A donor in a flat parabolic dot and a perpendicular magnetic field

The confinement has ω_x = 0.5 and ω_y = 1, and B = 3 lies along z. In effective atomic units and without spin, H = ½(p + A)² + 0.125x² + ½y² − 1/r, with A = (−2y, x). Enclose E, the lowest level with odd parity under (x, y) → (−x, −y), in the 2D continuum.

Bounds, including intermediate ones, are rounded outwards (lower ones down, upper ones up). Gaps and percentages come from the printed numbers.

Expanded, H = H₀ − 1/r with H₀ = ½p² + 0.625x² + 2.5y² + x p_y − 2y p_x. Its normal modes have Ω⁴ − 10.25Ω² + 0.25 = 0, or Ω = 0.15636 and 3.1977, with one quantum of 0.15636 for the odd parity. So its spectrum in the sector starts at E₀ ≈ 1.833.

By the diamagnetic inequality, 0.46(p + A)² − 1/r ≥ −2/0.92. The rest of H is at least 0.348, so E ≥ −1.826. Giving 0.095p² to the attraction puts its level n = 3/2 at −(2/9)/0.19. Then H₀ − 0.095p² has Ω⁴ − 9.0625Ω² + 0.000625 = 0, or Ω = 0.008305 and 3.010, with one quantum of 0.008305 for the odd parity, so it's at least 1.517. Together, E ≥ 0.347. From above, the trial function r e^(−λr) with n, m = 3/2, −1 has ⟨H⟩ = 0.5λ² − (2/3)λ − 1.5 + 7.8125/λ², and λ = 2.2 gives E ≤ 1.068.

To prove E ≥ ε, show that H − ε has no negative eigenvalue. For a share t of the kinetic energy, write H − ε = [t(p² + λ²)/2 − 1/r] + W. The bracket is diagonal in the Sturmians, which are Coulomb functions with the common exponent λ and ⟨1/r⟩ = 1. Its entries are tλn − 1, with n = radial nodes + |m| + ½, so only the first few are negative. If W ≥ 0, then W ≥ WP(PWP)⁻¹PW for any projector P (Aronszajn), and with P on a few Sturmians that leaves a finite matrix.

Now P takes all Sturmians with n ≤ N. The upper bound is Rayleigh–Ritz's in the same shells, with its own λ, and both are checked in interval arithmetic.
N | functions | λ | t | lower | upper | gap/binding | seconds, given λ
3/2 | 2 | 3 | 0.195 | 0.631 | 0.99 | 0.30 | 0.02
5/2 | 4 | 3 | 0.1945 | 0.634 | 0.746 | 0.094 | 0.03
7/2 | 8 | 3 | 0.1929 | 0.6444 | 0.682 | 0.032 | 0.03
11/2 | 18 | 3 | 0.1927 | 0.64528 | 0.6486 | 0.0028 | 0.04
15/2 | 32 | 3 | 0.1927 | 0.64574 | 0.64624 | 4.2e-4 | 0.04
21/2 | 60 | 5 | 0.08414 | 0.646031 | 0.6460663 | 3.0e-5 | 0.06
29/2 | 112 | 6 | 0.06 | 0.64606361 | 0.64606379 | 1.5e-7 | 0.03
With E₀ ≈ 1.833411334, the binding energy obeys 1.18734754 ≤ E₀ − E ≤ 1.18734773, and relative gaps use its lower end. The earlier lower bounds fall short of the best upper one by 208% (diamagnetic inequality) and 25% (shared kinetic energy).

Keeping only the lowest angular momenta, at N = 21/2 and the same λ, with t searched afresh:
max abs(m) | its weight in ψ at N = 29/2 (uncertified) | lower | upper
1 | 0.9986 | 0.633 | 0.6558
3 | 0.0013 | 0.64560 | 0.64650
5 | 4.0e-5 | 0.645982 | 0.646082
7 | 7.2e-7 | 0.646026 | 0.6460668

The best Ritz function's moments (uncertified), with the first trial's in brackets, are ⟨1/r⟩ ≈ 1.29 (1.47), ⟨x²⟩ ≈ 0.614 (0.517), ⟨y²⟩ ≈ 0.403 (0.517) and ⟨L_z⟩ ≈ −0.931 (−1.00).

Varying a factor on the confining frequencies:
factor | E₀ | binding at least | at most
0.3 | 1.532 | 1.1592 | 1.1593
0.7 | 1.668 | 1.1696 | 1.1697
1 | 1.833 | 1.1873 | 1.1874
1.4 | 2.122 | 1.2232 | 1.2233

The sector's lowest level of H + gy² is concave in g, and its slope is the mean ⟨y²⟩. So the chords between lower bounds at ±g and E ≤ 0.64606379 enclose that mean.
g | lower at g | lower at −g | mean ≥ | ≤
0.04 | 0.66201524 | 0.62976705 | 0.3987 | 0.4075
0.004 | 0.64767394 | 0.64444984 | 0.40253 | 0.40349
0.0004 | 0.64622480 | 0.64590239 | 0.40252 | 0.40350